Gap of a frustration-free condensate with 3 modes

N bosons with annihilators a, b, c have the Hamiltonian H/N, where H = B₁†B₁ + 2B₂†B₂ + B₃†B₃ + 2B₄†B₄ + B₅†B₅ and
B₁ = a² − b²
B₂ = 2a² − bc
B₃ = 4a² − c²
B₄ = 2ab − ac
B₅ = ac − bc
Bound the least nonzero level Δ as N → ∞.

All bounds are rounded outwards (lower ones down, upper ones up). The percentage width comes from the printed bounds.

H is a sum of positive terms hᵢⱼ, one for each pair of particles. On monomials in the creation operators it acts by differentiation, and is an integer matrix. Two particles: H = [[50,0,0,−2,−4,−8], [0,8,−4,0,0,0], [0,−4,3,0,−1,0], [−2,0,0,2,0,0], [−8,0,−1,0,3,0], [−8,0,0,0,0,2]] on a²,ab,ac,b²,bc,c². So a pair term has norm at most 52.013.

Upper bounds. A condensate φ on which every B vanishes has zero energy. Move one boson to an eigenvector of the weighted sum of ∇B∇Bᵀ/|φ|². That state is an eigenstate of H/N up to an error of order 1/√N, so each nonzero eigenvalue x is at least Δ. For example, by amplitudes a:b:c,
1:1:2 has [[52,−12,−20], [−12,12,0], [−20,0,10]]/3, x(3x² − 74x + 240) = 0, so Δ ≤ (37 − √649)/3 ≤ 3.8416.

Lower bounds. H² sums products of pair terms that coincide (≥ 0), share one particle (T) or are disjoint (R ≥ 0). If T + tR ≥ κH for n particles and some fixed t, averaging over the n-subsets of N particles gives T + tR(n − 3)/(N − 3) ≥ κH(N − 2)/(n − 2). For large N the left side is at most H², so Δ ≥ κ/(n − 2). For n = 3, κ is the least generalized eigenvalue away from the zero mode. On the class of connected states on which H acts:
a³,a²b,a²c,ab²,abc,ac²,b³,b²c,bc²,c³: H = [[150,0,0,−2,−4,−8,0,0,0,0], [0,66,−8,0,0,0,−6,−8,−8,0], [0,−8,56,0,−1,0,0,−2,−8,−24], [−6,0,0,18,−4,0,0,0,0,0], [−24,0,−2,−8,14,−8,0,−2,0,0], [−24,0,0,0,−4,8,0,0,−2,0], [0,−2,0,0,0,0,6,0,0,0], [0,−8,−2,0,−1,0,0,8,0,0], [0,−8,−8,0,0,−2,0,0,8,0], [0,0,−8,0,0,0,0,0,0,6]], T = [[15000,0,0,−200,−404,−816,0,8,16,0], [0,1800,−808,0,8,16,−120,−152,−112,192], [0,−808,810,8,−62,16,48,42,−24,−240], [−600,0,8,200,−68,64,0,0,0,0], [−2424,16,−124,−136,212,40,0,−28,24,48], [−2448,16,16,64,20,172,0,8,−20,0], [0,−40,16,0,0,0,24,0,0,0], [24,−152,42,0,−14,8,0,42,0,0], [48,−112,−24,0,12,−20,0,0,44,0], [0,64,−80,0,8,0,0,0,0,24]], κ = −1.921
That proves nothing.

Lower bounds on Δ as n grows. Knabe's version uses only the n-particle gap ε and the pair term's norm, and the other columns are κ/(n − 2):
n | largest matrix | gap ε of H ≥ | Knabe (ε − 52.013)/(n − 2) | t = 0 | t = 1 | t = 100 | seconds
3 | 10 | 2.263 | none | fails (≈ −1.9) | fails (≈ −1.9) | fails (≈ −1.9) | 0.02
4 | 15 | 4.569 | none | fails (≈ −1.2) | fails (≈ −0.64) | 3.57 | 0.02
5 | 21 | 7.694 | none | fails (≈ −0.64) | 0.355 | 3.750 | 0.02
7 | 36 | 16.44 | none | 0.0446 | 1.87 | 3.809 | 0.03
10 | 66 | 33.46 | none | 0.639 | 3.15 | 3.825 | 0.05
15 | 136 | 53.14 | 0.0866 | 1.11 | 3.51 | 3.8324 | 0.1
25 | 351 | 91.61 | 1.72 | 1.40 | 3.67 | 3.8366 | 0.7

So 3.8366 ≤ Δ ≤ 3.8416, a width of 0.13% of the upper bound. A worst state (uncertified) at n = 25, t = 100 has mean composition 16:19:65%, against 17:17:67% (100% in all before rounding) for the best condensate above.